Density-matrix bounds for H₂GeBH as the B–Ge bond stretches, (6e, 7o)

The model geometry is Cs, with these bond lengths in Å: B–Ge 1.90; B–H1 1.19; Ge–H2, Ge–H3 1.53. Angles: H2–Ge–B 115°, H1–B–Ge 159°. Dihedral: H2–Ge–B–H1 114°. From there B–Ge is set to r = 1.6, 1.9, 2.3, 2.8, 3.2, 3.8 and 4.8 Å, the pieces moving rigidly. At each point H is the Coulomb Hamiltonian of 6 electrons in the 7 natural orbitals of a ¹A′ CASSCF/def2-SVP solution, with 17 inner orbitals (12 a′, 5 a″) kept full. This finite model is defined by its integrals in double precision, and its lower bounds say nothing about the continuum.

Orbitals at 1.9 Å (Cs labels; main atomic weights):
1 (a′): σ(B–H1); H1 1s 48%, B 2p 29%
2 (a′): σ(B–Ge); Ge 4p 33%, B 2s 27%, B 2p 26%
3 (a′): π(B–Ge); Ge 4p 49%, B 2p 41%
4 (a′): π*(B–Ge); B 2p 53%, Ge 4p 38%
5 (a′): σ*(B–Ge, B–H1); B 2s 43%, H1 1s 22%, Ge 4p 16%
6 (a″): on B; B 2p 68%, H2/H3 1s 8%, non-valence 20%
7 (a′): σ*(B–Ge, B–H1); B 2p 40%, H1 1s 30%

E(r) is H's lowest singlet eigenvalue, in millihartree (mEh) from −2101.391 hartree. The correlation energy will mean its depth below the restricted Hartree–Fock solution of H that is reached from Φ, the closed-shell determinant of these orbitals with most weight in that state. How do the lower bounds hold up along this path, and do MP2 or coupled cluster fall below them?

Energy bounds are rounded outwards (lower ones down, upper ones up), and MP2, CCSD and CCSD(T) energies towards E. The bounds' gaps, and the percentages that follow, come from the printed numbers.

⟨H⟩ is linear in the one- and two-electron density matrices (the moments), so its minimum under conditions that every state obeys is a lower bound, here certified in interval arithmetic. The minimizing moments are called the optimum. With annihilators a, occupations n = a†a and their total N, ⟨B†B⟩ ≥ 0 for any linear combination B of monomials aa (D), a†a† (Q) or a†a (G). For aaa (T1) or a†aa (T2), the three-electron terms cancel in ⟨B†B + BB†⟩ ≥ 0. The moments are spin-invariant, and obey the sum rules ⟨X(N − 6)⟩ = ⟨XS_z⟩ = 0 for X = 1 or a†a.

Full CI gives the trial state Ψ (¹A′), which is numerically exact, so the gaps below are the lower bounds' own slack.
r | natural occupations | weight of Φ | correlation energy | E ≤
1.6 Å | 1.98 1.97 1.92 0.08 0.02 0.02 0.01 | 0.93 | 64.1 | −2.636
1.9 Å | 1.98 1.96 1.87 0.13 0.02 0.02 0.02 | 0.91 | 72.8 | −73.039
2.3 Å | 1.98 1.95 1.78 0.22 0.04 0.02 0.02 | 0.86 | 85.4 | −48.074
2.8 Å | 1.98 1.91 1.69 0.30 0.08 0.03 0.02 | 0.80 | 81.2 | 8.542
3.2 Å | 1.98 1.93 1.84 0.10 0.07 0.06 0.02 | 0.88 | 68.3 | 27.124
3.8 Å | 1.98 1.92 1.85 0.08 0.08 0.07 0.02 | 0.88 | 70.8 | 23.575
4.8 Å | 1.98 1.92 1.85 0.08 0.07 0.07 0.02 | 0.88 | 71.3 | 21.411

Lower bounds, with each gap as a share of the correlation energy:
r | DQ | DQG | DQG+T1 | DQG+T1+T2
1.6 Å | −137.5 (210%) | −10.82 (13%) | −4.72 (3.3%) | −2.770 (0.21%)
1.9 Å | −224.0 (207%) | −82.97 (14%) | −75.76 (3.7%) | −73.235 (0.27%)
2.3 Å | −240.4 (225%) | −60.72 (15%) | −52.48 (5.2%) | −48.481 (0.48%)
2.8 Å | −290 (368%) | −6.45 (18%) | 2.35 (7.6%) | 7.824 (0.88%)
3.2 Å | −259 (419%) | 19.89 (11%) | 24.42 (4.0%) | 26.994 (0.19%)
3.8 Å | −299 (456%) | 20.05 (5.0%) | 22.599 (1.4%) | 23.553 (0.031%)
4.8 Å | −359 (534%) | 19.04 (3.3%) | 20.903 (0.71%) | 21.406 (0.0070%)
mean seconds | 0.07 | 0.1 | 0.3 | 1.8

Next is the DQG optimum, uncertified. An eigenvalue is the least value of a condition's mean square over B with coefficients of norm 1 (– if above −10⁻⁵).
r | DQG gap | largest difference from Ψ's occupations | T1 eigenvalue | T2 eigenvalue | gap closed by T1
1.6 Å | 8.184 | 0.014 | −0.0081 | −0.013 | 75%
1.9 Å | 9.931 | 0.017 | −0.0086 | −0.014 | 73%
2.3 Å | 12.646 | 0.020 | −0.011 | −0.018 | 65%
2.8 Å | 14.992 | 0.025 | −0.020 | −0.027 | 59%
3.2 Å | 7.234 | 0.017 | −0.0082 | −0.012 | 63%
3.8 Å | 3.525 | 0.0098 | −0.0097 | −0.021 | 72%
4.8 Å | 2.371 | 0.0073 | −0.0079 | −0.023 | 79%

At 1.9 Å, Ψ has the leading weights |2220000⟩ 0.907, |2202000⟩ 0.058, |2020020⟩ 0.0072 (digits are occupations of that point's natural orbitals, in order). The DQG optimum violates T2, for example on orbitals 1 [σ(B–H1)], 3 [π(B–Ge)] and 5, 7 [σ*(B–Ge, B–H1)]. Take B₁ = a†₃↓a₅↑a₁↑ and B₂ = a†₃↓a₇↑a₁↑ (braces are anticommutators).
rounded mean of | Ψ | DQG
{B₁†, B₁} = n₁↑(1−n₃↓)n₅↑ + (1−n₁↑)n₃↓(1−n₅↑) = n₃↓ − n₁↑n₃↓ + n₁↑n₅↑ − n₃↓n₅↑ | 0.0069 | 0.0050
{B₂†, B₂} = n₁↑(1−n₃↓)n₇↑ + (1−n₁↑)n₃↓(1−n₇↑) | 0.0059 | 0.0022
{B₁†, B₂} = [n₁↑(1−n₃↓) − (1−n₁↑)n₃↓]a†₅↑a₇↑ = (n₁↑ − n₃↓)a†₅↑a₇↑ | −0.0055 | −0.0062
In the last column the cross term's size exceeds the Cauchy–Schwarz limit √(0.0050×0.0022) = 0.0033. For B = B₁ + B₂, ⟨B†B + BB†⟩ = 0.0050 + 0.0022 − 2×0.0062 = −0.0052, against 0.0018 in Ψ. Alone, this 2×2 block gives E ≥ −82.83, closing 1.4% of the gap.

That optimum also violates T1, for example on orbitals 1 [σ(B–H1)], 4 [π*(B–Ge)] and 5, 7 [σ*(B–Ge, B–H1)]. Take B₁ = a₇↑a₄↑a₁↓ and B₂ = a₅↑a₄↑a₁↓.
rounded mean of | Ψ | DQG
{B₁†, B₁} = n₁↓n₄↑n₇↑ + (1−n₁↓)(1−n₄↑)(1−n₇↑) = 1 − n₁↓ − n₄↑ − n₇↑ + n₁↓n₄↑ + n₁↓n₇↑ + n₄↑n₇↑ | 0.0054 | 0.0017
{B₂†, B₂} = n₁↓n₄↑n₅↑ + (1−n₁↓)(1−n₄↑)(1−n₅↑) | 0.0050 | 0.0005
{B₁†, B₂} = [n₁↓n₄↑ − (1−n₁↓)(1−n₄↑)]a†₇↑a₅↑ = −(1 − n₁↓ − n₄↑)a†₇↑a₅↑ | −0.0045 | −0.0031
In the last column the cross term's size exceeds the Cauchy–Schwarz limit √(0.0017×0.0005) = 0.0009. For B = B₁ + B₂, ⟨B†B + BB†⟩ = 0.0017 + 0.0005 − 2×0.0031 = −0.0040, against 0.0014 in Ψ. Alone, this 2×2 block gives E ≥ −82.88, closing 0.9% of the gap.

At 2.8 Å, where the DQG gap is largest in mEh, Ψ has the leading weights |2220000⟩ 0.800, |2202000⟩ 0.127, |2020200⟩ 0.018. The DQG optimum violates T2, for example on orbitals 2 [σ(B–Ge)], 4 [π*(B–Ge)] and 5 [σ*(B–Ge)]. Take B₁ = a†₂↓a₅↑a₂↑ and B₂ = a†₄↓a₅↑a₂↑.
rounded mean of | Ψ | DQG
{B₁†, B₁} = n₂↑(1−n₂↓)n₅↑ + (1−n₂↑)n₂↓(1−n₅↑) = n₂↓ − n₂↑n₂↓ + n₂↑n₅↑ − n₂↓n₅↑ | 0.008 | 0.004
{B₂†, B₂} = n₂↑(1−n₄↓)n₅↑ + (1−n₂↑)n₄↓(1−n₅↑) | 0.005 | 0.000
{B₁†, B₂} = −[n₂↑n₅↑ − (1−n₂↑)(1−n₅↑)]a†₄↓a₂↓ = (1 − n₂↑ − n₅↑)a†₄↓a₂↓ | −0.001 | −0.006
In the last column B₂ has a mean square of about zero, which by Cauchy–Schwarz leaves no room for such a cross term. For B = B₁ + B₂, ⟨B†B + BB†⟩ = 0.004 + 0.000 − 2×0.006 = −0.008, against 0.011 in Ψ. Alone, this 2×2 block gives E ≥ −6.36, closing 0.6% of the gap.

That optimum also violates T1, for example on orbitals 2 [σ(B–Ge)], 3 [π(B–Ge)], 4 [π*(B–Ge)] and 5 [σ*(B–Ge)]. Take B₁ = a₄↑a₂↓a₂↑ and B₂ = a₅↓a₃↑a₂↑.
rounded mean of | Ψ | DQG
{B₁†, B₁} = n₂↑n₂↓n₄↑ + (1−n₂↑)(1−n₂↓)(1−n₄↑) = 1 − n₂↑ − n₂↓ − n₄↑ + n₂↑n₂↓ + n₂↑n₄↑ + n₂↓n₄↑ | 0.1513 | 0.1502
{B₂†, B₂} = n₂↑n₃↑n₅↓ + (1−n₂↑)(1−n₃↑)(1−n₅↓) | 0.0091 | 0.0020
{B₁†, B₂} = [n₂↑ + (1−n₂↑)]a†₂↓a†₄↑a₅↓a₃↑ = a†₂↓a†₄↑a₅↓a₃↑ | 0.0240 | 0.0280
In the last column the cross term's size exceeds the Cauchy–Schwarz limit √(0.1502×0.0020) = 0.0173. For B = B₁ − 4B₂, ⟨B†B + BB†⟩ = 0.1502 + 16×0.0020 − 8×0.0280 = −0.0418, against 0.1049 in Ψ. Alone, this 2×2 block gives E ≥ −6.42, closing 0.2% of the gap.

At 4.8 Å, Ψ has the leading weights |2220000⟩ 0.881, |2200200⟩ 0.035, |2022000⟩ 0.035. The DQG optimum violates T2, for example on orbitals 1 [σ(B–H1)], 3 [on B] and 7 [σ*(B–H1)]. For B = a†₃↓a₇↑a₁↑, {B†, B} = n₁↑(1−n₃↓)n₇↑ + (1−n₁↑)n₃↓(1−n₇↑) = n₃↓ − n₁↑n₃↓ + n₁↑n₇↑ − n₃↓n₇↑ has the rounded mean 0.000 in Ψ, but −0.005 in that optimum. Alone, this inequality, the better of two tried, gives E ≥ 19.728, closing 29% of the gap.

MP2, CCSD (iterated from the CISD amplitudes) and CCSD(T) are floating-point values for the same H, on the restricted Hartree–Fock solution that Φ relaxes to.
r | HOMO–LUMO gap (hartree) | MP2 | CCSD | CCSD(T)
1.6 Å | 0.48 | 16.9 | −2.34 | −2.482
1.9 Å | 0.39 | −49.9 | −72.40 | −72.78
2.3 Å | 0.32 | −17.9 | −45.8 | −47.44
2.8 Å | 0.31 | 51.3 | 13.4 | 10.6
3.2 Å | 0.42 | 61.2 | 27.47 | 27.253
3.8 Å | 0.46 | 59.2 | 23.746 | 23.663
4.8 Å | 0.47 | 57.5 | 21.463 | 21.443
All the values shown lie above the upper bounds, and so above E.

One point's lower bound and another's upper bound enclose E(4.8 Å) − E(1.9 Å), which the trial energies put at 94.45.
conditions | at least | at most | width over that
DQG | 19.04 − (−73.039) = 92.079 | 21.411 − (−82.97) = 104.381 | 13%
DQG+T1 | 20.903 − (−73.039) = 93.942 | 21.411 − (−75.76) = 97.171 | 3.4%
DQG+T1+T2 | 21.406 − (−73.039) = 94.445 | 21.411 − (−73.235) = 94.646 | 0.21%
DQG proves that 1.9 Å is the lowest of these points in this orbital space, whereas DQ cannot rule out 1.6 Å, 2.3 Å, 2.8 Å, 3.2 Å, 3.8 Å or 4.8 Å.